Hydrogen in a spherical cavity: hypervirial bounds

In atomic units, H = −½∇² − 1/r acts in the 3D continuum region r < 4, with ψ = 0 at r = 4. Use moments of the density to locate E, the second level with ℓ = 1, and its force on the wall at r = R = 4, meaning −∂E/∂R at fixed potential. Levels are counted within that sector.

Bounds, including intermediate ones, are rounded outwards (lower ones down, upper ones up). Gaps come from the printed numbers.

With r = 4x and e = 32E, u = r × (radial function) obeys −u″ + Qu = eu, where Q = 2/x² − 8/x. Let ∫u² dx = 1 and w = u′(1)². For g(0) = 0, the commutator with g∂ + ∂g gives ⟨Dg⟩ = g(1)w, where Dg = ½g‴ + 2(e − Q)g′ − Q′g. So
  g = x: w = 2e + 8⟨1/x⟩
  g = x²: w = 4e⟨x⟩ − 4⟨1/x⟩ + 24
  g = x³: w = 6e⟨x²⟩ − 5 + 40⟨x⟩
  g = x⁴: w = 8e⟨x³⟩ + 56⟨x²⟩
  g = x⁵: w = 10e⟨x⁴⟩ + 14⟨x²⟩ + 72⟨x³⟩
  g = x⁶: w = 12e⟨x⁵⟩ + 40⟨x³⟩ + 88⟨x⁴⟩
  g = x⁷: w = 14e⟨x⁶⟩ + 81⟨x⁴⟩ + 104⟨x⁵⟩
  g = x⁸: w = 16e⟨x⁷⟩ + 140⟨x⁵⟩ + 120⟨x⁶⟩
If Dg > 0 inside and g(1) ≤ 0, the two sides have opposite signs, so no level has that e. Dg is linear in e, so checking two energies excludes all between. The windows below are placed knowing the levels, from local-energy bounds.

g = x + x² − 85x³ + 358x⁴ − 582x⁵ + 418x⁶ − 111x⁷ has g(1) = 0 and
  x·Dg = e(2x + 4x² − 510x³ + 2864x⁴ − 5820x⁵ + 5016x⁶ − 1554x⁷) + 4 + 449x − 3400x² + 11900x³ − 25184x⁴ + 27793x⁵ − 11544x⁶.
At e = 15 that is 4 + 479x − 3340x² + 4250x³ + 17776x⁴ − 59507x⁵ + 63696x⁶ − 23310x⁷, which stays above 0.78 on 0 < x < 1, coming closest near x = 0.68.
At e = 18 that is 4 + 485x − 3328x² + 2720x³ + 26368x⁴ − 76967x⁵ + 78744x⁶ − 27972x⁷, which stays above 0.64 on 0 < x < 1, coming closest near x = 0.33.
This excludes 15 ≤ e ≤ 18.

g = x − 14x² + 192x³ − 1454x⁴ + 5157x⁵ − 9466x⁶ + 9380x⁷ − 4784x⁸ + 988x⁹ has g(1) = 0 and
  x·Dg = e(2x − 56x² + 1152x³ − 11632x⁴ + 51570x⁵ − 113592x⁶ + 131320x⁷ − 76544x⁸ + 17784x⁹) + 64 − 1296x + 7680x² − 9226x³ − 7336x⁴ − 73228x⁵ + 305760x⁶ − 356720x⁷ + 134368x⁸.
At e = 22 that is 64 − 1252x + 6448x² + 16118x³ − 263240x⁴ + 1061312x⁵ − 2193264x⁶ + 2532320x⁷ − 1549600x⁸ + 391248x⁹, which stays above 0.57 on 0 < x < 1, coming closest near x = 0.12.
At e = 33 that is 64 − 1230x + 5832x² + 28790x³ − 391192x⁴ + 1628582x⁵ − 3442776x⁶ + 3976840x⁷ − 2391584x⁸ + 586872x⁹, which stays above 0.31 on 0 < x < 1, coming closest near x = 0.14.
This excludes 22 ≤ e ≤ 33.

Local-energy bounds show that the second level is the only one between e = 33 and 69, with the next Δ ≈ 56.7 higher. For each degree of g, linear programs extend chains of excluded windows inwards from those two values until the steps become small, each aimed part of the way to the known level and checked exactly. On what is left, any g with g(1) = 1 puts w between the extremes of Dg.
degree | new windows | e ≥ | e ≤ | gap/Δ | w ≥ | w ≤ | seconds
4 | 0 | 33 | 69 | 0.63 | – | – | 0.05
6 | 0 | 33 | 69 | 0.63 | – | – | 0.07
8 | 0 | 33 | 69 | 0.63 | – | – | 0.09
10 | 5 | 37 | 69 | 0.56 | – | – | 0.2
12 | 15 | 39.3 | 41.5 | 0.039 | 98.4 | 102.9 | 0.6
14 | 13 | 40.29 | 40.54 | 0.0044 | 100.40 | 100.90 | 0.6
16 | 19 | 40.3650 | 40.3720 | 1.2e-4 | 100.544 | 100.559 | 1
The best of these give 1.26140 ≤ E ≤ 1.26163, and the force w/(2R³) = w/128 lies between 0.78550 and 0.78562.

The eigenfunction has e ≈ 40.4, ⟨1/x⟩ ≈ 2.477, ⟨x⟩ ≈ 0.5354 and ⟨x²⟩ ≈ 0.3474 (uncertified), so the first relation reads w ≈ 80.8 + 19.8 ≈ 101.